Which orbitals need the T2′ condition

Example 1: NS⁺ at 1.40 Å (singlet), in 6-31G*

NS⁺, with its nuclei 1.40 Å apart along z. We keep 10 electrons in 26 localized RHF/6-31G* orbitals, and freeze 12 core electrons. Filled in Hartree–Fock: 1 = sp(N), 2 = σ(N–S), 3 = πx(N–S), 4 = πy(N–S), 5 = s(S). Empty: 6 = σ*(N–S), 7 = πx*(N–S), 8 = πy*(N–S). Outer (empty, and beyond the valence shells): 9–17 = s, px, py, pz, dxy, dyz, dz², dxz, dx²−y² on N; 18–26 = s, px, py, pz, dxy, dyz, dz², dxz, dx²−y² on S.

H is the Hamiltonian in these orbitals, defined by its integrals rounded to doubles, and E₀ is its lowest singlet energy, in this finite basis and not the continuum. Energies are in millihartree, measured from the Hartree–Fock energy, rounded to −451.56401 hartree. Hartree–Fock means the solution that our iterations reach, which need not be the lowest. Bounds are proved, rounding errors included, and other numbers are only computed. The bounds are rounded outwards, and the windows between them come from the printed numbers, as do percentages. A solve can stop short of its optimum, usually by under 0.1 millihartree, so two solves of the same program can differ slightly.

A lower bound L comes from a semidefinite program that writes H − L as a sum of squares, plus terms that vanish at this electron number and spin. The P, Q and G conditions supply the squares O†O in which O is a sum of terms a_p a_q (P), of terms a†_p a†_q (Q), or of terms a†_p a_q and a constant (G). The T2′ condition supplies (C + u)†(C + u) + (C + v)(C + v)†, whose three-body parts cancel. Here C is a sum of cubic terms a†_p a_q a_r, and u and v are sums of single annihilators. We use the doublet part of T2′, in which C has spin ½ and is a sum of terms E_pq a_r, where E_pq = a†_p↑ a_q↑ + a†_p↓ a_q↓. The dual program minimizes the energy over one- and two-electron density matrices that give the vanishing terms a zero mean and no allowed square a negative one. No real state need have these relaxed density matrices. A square's mean is a quadratic form in its coefficients, so each condition says that this form's matrix has no negative eigenvalue. To write it, we normal-order the terms with respect to Hartree–Fock, and count distinct products of spin-orbital operators as orthonormal.

An upper bound comes from a trial state, for which we try two or more choices of orbitals and starting point, suggested by a rough solve with T2′, and keep the most promising. Apart from the bound, we compute the state's second-order perturbation correction, from a random sample of its terms if there are too many to sum.

A selected-CI trial state of about 1 million determinants in natural orbitals gives E₀ ≤ −316.0, and second-order perturbation theory would lower its energy by 0.89. P, Q and G give E₀ ≥ −394.6, so the window between the bounds is 78.6 wide.

The whole T2′ matrix has rows for 26³ = 17576 index triples pqr. It gives E₀ ≥ −320.2, a window of 4.2. To see which orbitals it needs, we now allow only the triples with all three indices in a set A, and let u and v range over all orbitals. Each round tries adding each group of orbitals to A, and keeps the change that gains most. We stop once we have 94% of the whole matrix's gain or 70% of its triples, or when only one group is left. A group's change in occupation is the sum of |occupation − Hartree–Fock occupation| over its orbitals.
group | orbitals | change in occupation in the trial state | in the relaxed density matrices of P, Q and G
sp(N) | 1 | 0.046 | 0.083
σ(N–S) | 2, 6 | 0.068 | 0.090
π(N–S) | 3, 4, 7, 8 | 0.427 | 0.569
s(S) | 5 | 0.048 | 0.063
outer s(N) | 9 | 0.007 | 0.008
outer p(N) | 10–12 | 0.014 | 0.019
outer d(N) | 13–17 | 0.022 | 0.031
outer s(S) | 18 | 0.005 | 0.006
outer p(S) | 19–21 | 0.012 | 0.016
outer d(S) | 22–26 | 0.041 | 0.061

Before trying a change, we find the lowest and the fifth-lowest eigenvalue of the enlarged T2′ matrix at the present relaxed density matrices, in thousandths. A negative eigenvalue is a violation, and any above −0.05 is shown as 0. We also find the excess pair energy: how much lower the relaxed density matrices put the mean of H's double excitations ij → ab, from occupied to empty orbitals, than the trial state does. It counts the excitations whose four indices would contain an allowed triple for the first time. We leave it out where it is negligible for every change, and altogether if the relaxed one-electron density matrix, with either none or all of the triples, is far from the trial state's.

We start with σ(N–S) and π(N–S), where the trial state changes the occupations most. That allows 6³ = 216 triples and gives E₀ ≥ −394.0, a window of 78.0.

Round 1, with A = {2–4, 6–8}.
change | new triples | lowest eigenvalue | fifth | excess pair energy
sp(N) | 127 | −8.5 | −5.2 | 6.0
s(S) | 127 | −9.7 | −5.5 | 10.3
outer s(N) | 127 | −0.3 | −0.1 | 0.1
outer p(N) | 513 | −1.4 | −0.8 | 1.6
outer d(N) | 1115 | −3.9 | −2.2 | 12.7
outer s(S) | 127 | −0.3 | −0.1 | 0.4
outer p(S) | 513 | −1.6 | −0.8 | 1.6
outer d(S) | 1115 | −5.0 | −3.8 | 16.3
Gains (here and below, from the unrounded bounds), largest first: outer d(S) 2.9, outer d(N) 2.6, sp(N) 1.8, s(S) 1.3, outer p(S) 0.26, outer p(N) 0.25, outer s(N) 0.04, outer s(S) 0.03.
We add outer d(S), which allows 11³ = 1331 triples and gives E₀ ≥ −391.1, a window of 75.1.

Round 2, with A = {2–4, 6–8, 22–26}.
change | new triples | lowest eigenvalue | fifth | excess pair energy
sp(N) | 397 | −8.6 | −5.2 | 6.1
s(S) | 397 | −16.8 | −8.8 | 10.6
outer s(N) | 397 | −0.3 | −0.2 | 0.3
outer p(N) | 1413 | −1.3 | −0.9 | 1.9
outer d(N) | 2765 | −6.7 | −2.4 | 11.4
outer s(S) | 397 | −0.4 | −0.2 | 0.5
outer p(S) | 1413 | −1.8 | −1.0 | 2.2
Gains, largest first: s(S) 9.6, outer d(N) 7.7, sp(N) 3.9, outer p(S) 1.9, outer p(N) 1.4, outer s(S) 0.30, outer s(N) 0.24.
We add s(S), which allows 12³ = 1728 triples and gives E₀ ≥ −381.5, a window of 65.5.

Round 3, with A = {2–8, 22–26}.
change | new triples | lowest eigenvalue | fifth | excess pair energy
sp(N) | 469 | −8.7 | −6.7 | 6.2
outer s(N) | 469 | −0.8 | −0.4 | 0.4
outer p(N) | 1647 | −1.8 | −1.3 | 2.2
outer d(N) | 3185 | −6.7 | −2.8 | 10.7
outer s(S) | 469 | −1.7 | −0.7 | 2.3
outer p(S) | 1647 | −4.8 | −1.6 | 2.5
Gains, largest first: outer d(N) 10.4, sp(N) 6.8, outer p(S) 5.7, outer p(N) 2.8, outer s(S) 1.4, outer s(N) 0.66.
We add outer d(N), which allows 17³ = 4913 triples and gives E₀ ≥ −371.0, a window of 55.0.

Round 4, with A = {2–8, 13–17, 22–26}.
change | new triples | lowest eigenvalue | fifth | excess pair energy
sp(N) | 919 | −13.1 | −7.6 | 6.1
outer s(N) | 919 | −0.9 | −0.4 | 0.6
outer p(N) | 3087 | −3.0 | −1.8 | 2.2
outer s(S) | 919 | −1.7 | −0.7 | 2.4
outer p(S) | 3087 | −5.1 | −2.0 | 3.0
Gains, largest first: sp(N) 17.5, outer p(S) 8.1, outer p(N) 6.3, outer s(S) 1.9, outer s(N) 1.3.
We add sp(N), which allows 18³ = 5832 triples and gives E₀ ≥ −353.6, a window of 37.6.

Round 5, with A = {1–8, 13–17, 22–26}.
change | new triples | lowest eigenvalue | fifth | excess pair energy
outer s(N) | 1027 | −1.4 | −0.7 | 3.0
outer p(N) | 3429 | −3.7 | −2.4 | 4.6
outer s(S) | 1027 | −1.6 | −1.0 | 2.1
outer p(S) | 3429 | −4.9 | −2.5 | 3.0
Gains, largest first: outer p(S) 10.7, outer p(N) 10.1, outer s(N) 2.8, outer s(S) 2.7.
We add outer p(S), which allows 21³ = 9261 triples and gives E₀ ≥ −342.9, a window of 26.9.

Round 6, with A = {1–8, 13–17, 19–26}.
change | new triples | lowest eigenvalue | fifth | excess pair energy
outer s(N) | 1387 | −1.2 | −0.7 | 2.9
outer p(N) | 4563 | −3.4 | −2.7 | 4.7
outer s(S) | 1387 | −2.2 | −0.9 | 1.0
Gains, largest first: outer p(N) 11.4, outer s(S) 4.4, outer s(N) 3.4.
We add outer p(N), which allows 24³ = 13824 triples and gives E₀ ≥ −331.5, a window of 15.5.

So 79% of the triples gain 63.1 of the possible 74.4, or 85%.

Example 2: the molecule BrH₂N (SMILES NBr) with the three bonds at N each 16° out of plane, in 6-31G*

The definitions and methods carry over from above, with every symbol now referring to this example.

The molecule BrH₂N (SMILES NBr), with the three bonds at N each 16° out of plane. Its nuclei are fixed at these points, in Å:
N 1.451 0.265 0
Br −0.399 −0.049 0
H3 1.901 −0.067 −0.849
H4 1.901 −0.067 0.849
We keep 14 electrons in 35 localized RHF/6-31G* orbitals, and freeze 30 core electrons. Filled in Hartree–Fock: 1 = sp(N), 2 = σ(N–Br), 3 = σ(N–H3), 4 = σ(N–H4), 5 = s(Br), 6 = pz(Br), 7 = p(Br). Empty: 8 = σ*(N–Br), 9 = σ*(N–H3), 10 = σ*(N–H4). Outer (empty, and beyond the valence shells): 11–19 = s, px, py, pz, dxy, dyz, dz², dxz, dx²−y² on N; 20–33 = s, px, py, pz, dxy, dyz, dz², dxz, dx²−y², dxy′, dyz′, dz²′, dxz′, dx²−y²′ on Br; 34 = s on H3; 35 = s on H4.

Energies are in millihartree, measured from the Hartree–Fock energy, rounded to −2627.66235 hartree.

A selected-CI trial state of about 500,000 determinants in localized orbitals gives E₀ ≤ −301.3, and second-order perturbation theory would lower its energy by 7.0. P, Q and G give E₀ ≥ −403.4, so the window between the bounds is 102.1 wide.

The whole T2′ matrix has rows for 35³ = 42875 index triples pqr. It gives E₀ ≥ −311.2, a window of 9.9. To see which orbitals it needs, we now allow only the triples with at least one index in a set A, and let u and v range over all orbitals. Each round tries adding each group of orbitals to A, and keeps the change that gains most per new triple.
group | orbitals | change in occupation in the trial state | in the relaxed density matrices of P, Q and G
sp(N) | 1 | 0.034 | 0.089
σ(N–Br) | 2, 8 | 0.121 | 0.191
N–H bonds | 3, 4, 9, 10 | 0.108 | 0.157
filled(Br) | 5–7 | 0.092 | 0.173
outer(N) | 11–19 | 0.048 | 0.071
outer(Br) | 20–33 | 0.088 | 0.144
outer(H) | 34, 35 | 0.004 | 0.008

Round 1, with A empty.
change | new triples | lowest eigenvalue | fifth | excess pair energy
sp(N) | 3571 | −5.7 | −3.2 | 20.0
σ(N–Br) | 6938 | −20.2 | −10.4 | 46.2
N–H bonds | 13084 | −20.2 | −11.5 | 43.1
filled(Br) | 10107 | −22.8 | −10.9 | 46.6
outer(N) | 25299 | −8.8 | −3.9 | 40.4
outer(Br) | 33614 | −21.3 | −10.1 | 51.5
outer(H) | 6938 | −1.5 | −0.9 | 3.0
Gains (here and below, from the unrounded bounds), largest first: filled(Br) 30.1, outer(Br) 29.9, N–H bonds 25.6, outer(N) 22.2, σ(N–Br) 16.4, sp(N) 2.8, outer(H) 1.2.
We add filled(Br), which allows 35³ − 32³ = 10107 triples and gives E₀ ≥ −373.3, a window of 72.0.

Round 2, with A = {5–7}.
change | new triples | lowest eigenvalue | fifth | excess pair energy
sp(N) | 2977 | −7.7 | −4.3 | 18.1
σ(N–Br) | 5768 | −19.8 | −8.0 | 26.3
N–H bonds | 10816 | −18.1 | −11.9 | 39.1
outer(N) | 20601 | −10.1 | −5.0 | 32.9
outer(Br) | 26936 | −5.9 | −3.7 | 9.0
outer(H) | 5768 | −1.4 | −1.1 | 2.3
Gains, largest first: N–H bonds 30.9, outer(N) 27.2, σ(N–Br) 22.7, outer(Br) 14.1, sp(N) 9.2, outer(H) 2.6.
We add σ(N–Br), which allows 35³ − 30³ = 15875 triples and gives E₀ ≥ −350.6, a window of 49.3.

Round 3, with A = {2, 5–8}.
change | new triples | lowest eigenvalue | fifth | excess pair energy
sp(N) | 2611 | −6.7 | −2.8 | 11.4
N–H bonds | 9424 | −13.7 | −7.7 | 24.8
outer(N) | 17739 | −8.5 | −3.7 | 20.6
outer(Br) | 22904 | −2.5 | −1.6 | 1.9
outer(H) | 5048 | −1.2 | −1.0 | 1.9
Gains, largest first: N–H bonds 29.5, outer(N) 24.7, sp(N) 12.4, outer(Br) 6.3, outer(H) 3.4.
We add sp(N), which allows 35³ − 29³ = 18486 triples and gives E₀ ≥ −338.2, a window of 36.9.

Round 4, with A = {1, 2, 5–8}.
change | new triples | lowest eigenvalue | fifth | excess pair energy
N–H bonds | 8764 | −10.5 | −5.7 | 17.0
outer(N) | 16389 | −4.9 | −2.5 | 11.1
outer(Br) | 21014 | −1.6 | −0.8 | 0.7
outer(H) | 4706 | −1.2 | −0.8 | 1.3
Gains, largest first: N–H bonds 25.9, outer(N) 17.7, outer(Br) 4.5, outer(H) 3.7.
We add N–H bonds, which allows 35³ − 25³ = 27250 triples and gives E₀ ≥ −312.3, a window of 11.0.

So 64% of the triples gain 91.1 of the possible 92.2, or 99%.

Example 3: trans-diazene with its H1–N2–N3–H4 dihedral at 92°, in 3-21G

The definitions and methods carry over from above, with every symbol now referring to this example.

trans-diazene (H₂N₂, SMILES [H]/N=N/[H], with its heavy atoms numbered from the left), turned about its N2–N3 bond so that the dihedral H1–N2–N3–H4 is 92° (from 180°). Its nuclei are fixed at these points, in Å:
H1 0.391 −1.126 0.593
N2 −0.18 −0.59 −0.085
N3 0.18 0.59 −0.085
H4 −0.391 1.126 0.593
We keep 12 electrons in 20 localized RHF/3-21G orbitals, and freeze 4 core electrons. Filled in Hartree–Fock: 1 = σ(H1–N2), 2 = sp(N2), 3 = σ(N2–N3), 4 = π(N2–N3), 5 = sp(N3), 6 = σ(N3–H4). Empty: 7 = σ*(H1–N2), 8 = σ*(N2–N3), 9 = π*(N2–N3), 10 = σ*(N3–H4). Outer (empty, and beyond the valence shells): 11 = s on H1; 12–15 = s, px, py, pz on N2; 16–19 = s, px, py, pz on N3; 20 = s on H4.

Energies are in millihartree, measured from the Hartree–Fock energy, rounded to −109.22133 hartree.

A selected-CI trial state of about 500,000 determinants in natural orbitals gives E₀ ≤ −271.7, and second-order perturbation theory would lower its energy by 1.9. P, Q and G give E₀ ≥ −355.8, so the window between the bounds is 84.1 wide.

The whole T2′ matrix has rows for 20³ = 8000 index triples pqr. It gives E₀ ≥ −278.0, a window of 6.3. To see which orbitals it needs, we now allow only the triples with at least two indices in a set A, and let u and v range over all orbitals. Each round tries adding each group of orbitals to A, and keeps the change that gains most. Where two tries are the same up to symmetry, we may solve just one.
group | orbitals | change in occupation in the trial state | in the relaxed density matrices of P, Q and G
σ(H1–N2) | 1, 7 | 0.229 | 0.258
sp(N2) | 2 | 0.319 | 0.370
σ(N2–N3) | 3, 8 | 0.057 | 0.077
π(N2–N3) | 4, 9 | 1.061 | 1.037
sp(N3) | 5 | 0.318 | 0.370
σ(N3–H4) | 6, 10 | 0.229 | 0.258
outer(H1) | 11 | 0.002 | 0.005
outer s(N2) | 12 | 0.004 | 0.006
outer p(N2) | 13–15 | 0.020 | 0.031
outer s(N3) | 16 | 0.004 | 0.006
outer p(N3) | 17–19 | 0.020 | 0.031
outer(H4) | 20 | 0.002 | 0.005

Round 1, with A empty.
change | new triples | lowest eigenvalue | fifth | excess pair energy
σ(H1–N2) | 224 | −1.3 | 0 | 8.7
sp(N2) | 58 | 0 | 0 | 4.5
σ(N2–N3) | 224 | −1.8 | −1.1 | 13.6
π(N2–N3) | 224 | −1.1 | 0 | 5.4
sp(N3) | 58 | 0 | 0 | 4.5
σ(N3–H4) | 224 | −1.3 | 0 | 8.8
outer(H1) | 58 | 0 | 0 | 0.8
outer s(N2) | 58 | 0 | 0 | 0.8
outer p(N2) | 486 | 0 | 0 | 4.9
outer s(N3) | 58 | 0 | 0 | 0.8
outer p(N3) | 486 | 0 | 0 | 4.9
outer(H4) | 58 | 0 | 0 | 0.8
Gains (here and below, from the unrounded bounds), largest first: σ(N2–N3) 0.26, σ(H1–N2) 0.19, σ(N3–H4) 0.19, sp(N2) 0.00, π(N2–N3) 0.00, sp(N3) 0.00, outer(H1) 0.00, outer s(N2) 0.00, outer p(N2) 0.00, outer s(N3) 0.00, outer p(N3) 0.00, outer(H4) 0.00.
We add σ(N2–N3), which allows 2³ + 3·2²·18 = 224 triples and gives E₀ ≥ −355.5, a window of 83.8.

Round 2, with A = {3, 8}.
change | new triples | lowest eigenvalue | fifth | excess pair energy
σ(H1–N2) | 608 | −8.8 | −5.6 | 11.6
sp(N2) | 262 | −4.4 | −2.5 | 6.6
π(N2–N3) | 608 | −8.8 | −5.1 | 5.4
sp(N3) | 262 | −4.4 | −2.5 | 6.6
σ(N3–H4) | 608 | −8.8 | −5.6 | 11.6
outer(H1) | 262 | −0.6 | −0.3 | 1.1
outer s(N2) | 262 | −0.7 | −0.4 | 1.5
outer p(N2) | 1026 | −2.3 | −1.5 | 6.5
outer s(N3) | 262 | −0.7 | −0.4 | 1.5
outer p(N3) | 1026 | −2.3 | −1.5 | 6.5
outer(H4) | 262 | −0.6 | −0.3 | 1.1
Gains, largest first: σ(H1–N2) 5.0, σ(N3–H4) 5.0, π(N2–N3) 4.5, sp(N2) 1.6, sp(N3) 1.6, outer p(N2) 1.3, outer p(N3) 1.3, outer s(N2) 0.17, outer s(N3) 0.17, outer(H1) 0.10, outer(H4) 0.10.
We add σ(H1–N2), which allows 4³ + 3·4²·16 = 832 triples and gives E₀ ≥ −350.5, a window of 78.8.

Round 3, with A = {1, 3, 7, 8}.
change | new triples | lowest eigenvalue | fifth | excess pair energy
sp(N2) | 418 | −6.8 | −4.6 | 6.1
π(N2–N3) | 896 | −17.8 | −8.3 | 6.2
sp(N3) | 418 | −7.0 | −4.4 | 6.8
σ(N3–H4) | 896 | −11.7 | −6.9 | 12.0
outer(H1) | 418 | −1.6 | −0.7 | 0.6
outer s(N2) | 418 | −1.3 | −0.7 | 1.5
outer p(N2) | 1422 | −4.2 | −2.4 | 5.7
outer s(N3) | 418 | −1.0 | −0.6 | 1.6
outer p(N3) | 1422 | −3.2 | −2.2 | 6.7
outer(H4) | 418 | −0.9 | −0.6 | 1.1
Gains, largest first: π(N2–N3) 15.3, σ(N3–H4) 10.6, sp(N2) 6.8, outer p(N2) 6.5, sp(N3) 5.4, outer p(N3) 4.2, outer(H1) 1.3, outer s(N2) 1.3, outer s(N3) 0.86, outer(H4) 0.50.
We add π(N2–N3), which allows 6³ + 3·6²·14 = 1728 triples and gives E₀ ≥ −335.2, a window of 63.5.

Round 4, with A = {1, 3, 4, 7–9}.
change | new triples | lowest eigenvalue | fifth | excess pair energy
sp(N2) | 526 | −13.9 | −5.5 | 5.5
sp(N3) | 526 | −13.4 | −6.0 | 7.3
σ(N3–H4) | 1088 | −14.3 | −8.1 | 11.4
outer(H1) | 526 | −1.4 | −0.6 | 0.4
outer s(N2) | 526 | −1.6 | −0.7 | 1.6
outer p(N2) | 1674 | −4.6 | −2.4 | 4.9
outer s(N3) | 526 | −1.5 | −0.8 | 2.0
outer p(N3) | 1674 | −4.7 | −2.6 | 6.6
outer(H4) | 526 | −1.2 | −0.8 | 1.1
Gains, largest first: σ(N3–H4) 18.9, sp(N2) 14.9, sp(N3) 12.0, outer p(N2) 9.8, outer p(N3) 8.4, outer s(N2) 2.6, outer s(N3) 2.0, outer(H1) 1.6, outer(H4) 1.2.
We add σ(N3–H4), which allows 8³ + 3·8²·12 = 2816 triples and gives E₀ ≥ −316.4, a window of 44.7.

Round 5, with A = {1, 3, 4, 6–10}.
change | new triples | lowest eigenvalue | fifth | excess pair energy
sp(N2) | 586 | −11.1 | −4.0 | 5.6
sp(N3) | 586 | −11.1 | −4.0 | 5.6
outer(H1) | 586 | −1.2 | −0.5 | 0.4
outer s(N2) | 586 | −1.5 | −0.7 | 1.5
outer p(N2) | 1782 | −4.1 | −2.2 | 4.4
outer s(N3) | 586 | −1.5 | −0.7 | 1.5
outer p(N3) | 1782 | −4.1 | −2.2 | 4.4
outer(H4) | 586 | −1.2 | −0.5 | 0.4
Gains, largest first: sp(N2) 15.1, sp(N3) 15.1, outer p(N2) 10.3, outer p(N3) 10.3, outer s(N2) 2.9, outer s(N3) 2.9, outer(H1) 1.6, outer(H4) 1.6.
We add sp(N2), which allows 9³ + 3·9²·11 = 3402 triples and gives E₀ ≥ −301.3, a window of 29.6.

Round 6, with A = {1–4, 6–10}.
change | new triples | lowest eigenvalue | fifth | excess pair energy
sp(N3) | 598 | −5.5 | −2.8 | 5.9
outer(H1) | 598 | −1.1 | −0.3 | 0.1
outer s(N2) | 598 | −1.7 | −0.6 | 0.3
outer p(N2) | 1782 | −3.5 | −1.3 | 0.7
outer s(N3) | 598 | −1.2 | −0.7 | 1.4
outer p(N3) | 1782 | −3.5 | −1.9 | 3.9
outer(H4) | 598 | −1.1 | −0.4 | 0.3
Gains, largest first: sp(N3) 13.0, outer p(N3) 9.7, outer p(N2) 6.9, outer s(N3) 2.9, outer s(N2) 2.7, outer(H1) 1.4, outer(H4) 1.4.
We add sp(N3), which allows 10³ + 3·10²·10 = 4000 triples and gives E₀ ≥ −288.3, a window of 16.6.

Round 7, with A = {1–10}.
change | new triples | lowest eigenvalue | fifth
outer(H1) | 598 | −1.0 | −0.2
outer s(N2) | 598 | −1.4 | −0.6
outer p(N2) | 1746 | −2.5 | −0.9
outer s(N3) | 598 | −1.4 | −0.6
outer p(N3) | 1746 | −2.5 | −0.9
outer(H4) | 598 | −1.0 | −0.2
Gains, largest first: outer p(N2) 5.1, outer p(N3) 5.1, outer s(N2) 2.3, outer s(N3) 2.3, outer(H1) 1.1, outer(H4) 1.1.
We add outer p(N2), which allows 13³ + 3·13²·7 = 5746 triples and gives E₀ ≥ −283.1, a window of 11.4.

So 72% of the triples gain 72.7 of the possible 77.8, or 93%.

Example 4: SiN⁻ at 3.90 Å (singlet), in 6-31G

The definitions and methods carry over from above, with every symbol now referring to this example.

SiN⁻, with its nuclei 3.90 Å apart along z. We keep 10 electrons in 16 localized RHF/6-31G orbitals, and freeze 12 core electrons. Filled in Hartree–Fock: 1 = s(Si), 2 = σ(Si–N), 3 = πx(Si–N), 4 = πy(Si–N), 5 = s(N). Empty: 6 = σ*(Si–N), 7 = πx*(Si–N), 8 = πy*(Si–N). Outer (empty, and beyond the valence shells): 9–12 = s, px, py, pz on Si; 13–16 = s, px, py, pz on N.

Energies are in millihartree, measured from the Hartree–Fock energy, rounded to −342.74357 hartree.

A selected-CI trial state of about 500,000 determinants in atom-centred orbitals gives E₀ ≤ −554.6, and second-order perturbation theory would lower its energy by less than 0.01. P, Q and G give E₀ ≥ −601.4, so the window between the bounds is 46.8 wide.

The whole T2′ matrix has rows for 16³ = 4096 index triples pqr. It gives E₀ ≥ −566.3, a window of 11.7. To see which orbitals it needs, we now allow only the triples with at least two indices in a set A, and let u and v range over all orbitals. Each round tries adding each group of orbitals to A, and also loosening the rule so that a triple needs one index fewer in A, and keeps the change that gains most per new triple. Where two tries are the same up to symmetry, we may solve just one.
group | orbitals | change in occupation in the trial state | in the relaxed density matrices of P, Q and G
s(Si) | 1 | 0.036 | 0.065
σ(Si–N) | 2, 6 | 1.379 | 1.296
πx(Si–N) | 3, 7 | 1.867 | 1.721
πy(Si–N) | 4, 8 | 1.867 | 1.721
s(N) | 5 | 0.015 | 0.022
outer s(Si) | 9 | 0.017 | 0.023
outer p(Si) | 10–12 | 0.065 | 0.064
outer s(N) | 13 | 0.011 | 0.017
outer p(N) | 14–16 | 0.038 | 0.048

Round 1, with A empty.
change | new triples | lowest eigenvalue | fifth
s(Si) | 46 | −9.7 | 0
σ(Si–N) | 176 | −63.7 | −28.3
πx(Si–N) | 176 | −22.3 | −6.5
πy(Si–N) | 176 | −22.3 | −6.5
s(N) | 46 | −0.4 | 0
outer s(Si) | 46 | 0 | 0
outer p(Si) | 378 | 0 | 0
outer s(N) | 46 | 0 | 0
outer p(N) | 378 | 0 | 0
Gains (here and below, from the unrounded bounds), largest first: s(Si) 0.92, σ(Si–N) 0.15, πx(Si–N) 0.00, πy(Si–N) 0.00, s(N) 0.00, outer s(Si) 0.00, outer p(Si) 0.00, outer s(N) 0.00, outer p(N) 0.00.
We add s(Si), which allows 1³ + 3·1²·15 = 46 triples and gives E₀ ≥ −600.5, a window of 45.9.

Round 2, with A = {1}.
change | new triples | lowest eigenvalue | fifth
σ(Si–N) | 332 | −57.1 | −27.9
πx(Si–N) | 332 | −21.7 | −9.0
πy(Si–N) | 332 | −21.8 | −9.0
s(N) | 130 | −2.3 | −0.2
outer s(Si) | 130 | −7.8 | −1.9
outer p(Si) | 594 | −4.9 | −1.3
outer s(N) | 130 | −0.4 | 0
outer p(N) | 594 | −1.5 | 0
looser rule | 675 | −16.5 | −5.8
Gains, largest first: looser rule 5.1, σ(Si–N) 1.7, outer s(Si) 1.5, outer p(Si) 1.2, πx(Si–N) 0.88, πy(Si–N) 0.88, outer p(N) 0.15, s(N) 0.09, outer s(N) 0.04.
We add outer s(Si), which allows 2³ + 3·2²·14 = 176 triples and gives E₀ ≥ −598.9, a window of 44.3.

Round 3, with A = {1, 9}.
change | new triples | lowest eigenvalue | fifth
σ(Si–N) | 464 | −50.4 | −24.7
πx(Si–N) | 464 | −19.9 | −9.9
πy(Si–N) | 464 | −19.9 | −9.9
s(N) | 202 | −2.6 | −0.8
outer p(Si) | 774 | −6.3 | −2.2
outer s(N) | 202 | −0.7 | −0.2
outer p(N) | 774 | −2.3 | −0.9
looser rule | 1176 | −17.3 | −9.7
Gains, largest first: looser rule 5.8, σ(Si–N) 2.4, outer p(Si) 2.0, πx(Si–N) 1.2, πy(Si–N) 1.2, outer p(N) 0.33, s(N) 0.19, outer s(N) 0.09.
We add σ(Si–N), which allows 4³ + 3·4²·12 = 640 triples and gives E₀ ≥ −596.6, a window of 42.0.

Round 4, with A = {1, 2, 6, 9}.
change | new triples | lowest eigenvalue | fifth
πx(Si–N) | 656 | −66.4 | −33.4
πy(Si–N) | 656 | −66.4 | −33.3
s(N) | 310 | −4.4 | −2.7
outer p(Si) | 1026 | −5.9 | −3.9
outer s(N) | 310 | −2.4 | −1.2
outer p(N) | 1026 | −5.2 | −2.8
looser rule | 1728 | −83.7 | −34.3
Gains, largest first: looser rule 11.8, outer p(Si) 3.8, outer p(N) 2.1, πx(Si–N) 1.7, πy(Si–N) 1.7, s(N) 1.2, outer s(N) 0.53.
We loosen the rule to at least one index in A, which allows 16³ − 12³ = 2368 triples and gives E₀ ≥ −584.7, a window of 30.1.

Round 5, with A = {1, 2, 6, 9}.
change | new triples | lowest eigenvalue | fifth
πx(Si–N) | 728 | −10.2 | −5.0
πy(Si–N) | 728 | −10.2 | −5.0
s(N) | 397 | −8.7 | −3.9
outer p(Si) | 999 | −2.9 | −1.9
outer s(N) | 397 | −4.3 | −2.1
outer p(N) | 999 | −8.4 | −3.6
Gains, largest first: outer p(N) 7.8, s(N) 6.5, πx(Si–N) 6.5, πy(Si–N) 6.5, outer s(N) 3.0, outer p(Si) 2.6.
We add s(N), which allows 16³ − 11³ = 2765 triples and gives E₀ ≥ −578.3, a window of 23.7.

Round 6, with A = {1, 2, 5, 6, 9}.
change | new triples | lowest eigenvalue | fifth
πx(Si–N) | 602 | −9.5 | −3.1
πy(Si–N) | 602 | −9.5 | −3.1
outer p(Si) | 819 | −2.6 | −1.0
outer s(N) | 331 | −5.2 | −2.9
outer p(N) | 819 | −8.1 | −2.3
Gains, largest first: πx(Si–N) 7.1, πy(Si–N) 7.1, outer p(N) 6.9, outer s(N) 5.5, outer p(Si) 2.5.
We add outer s(N), which allows 16³ − 10³ = 3096 triples and gives E₀ ≥ −572.7, a window of 18.1.

So 76% of the triples gain 28.7 of the possible 35.1, or 82%.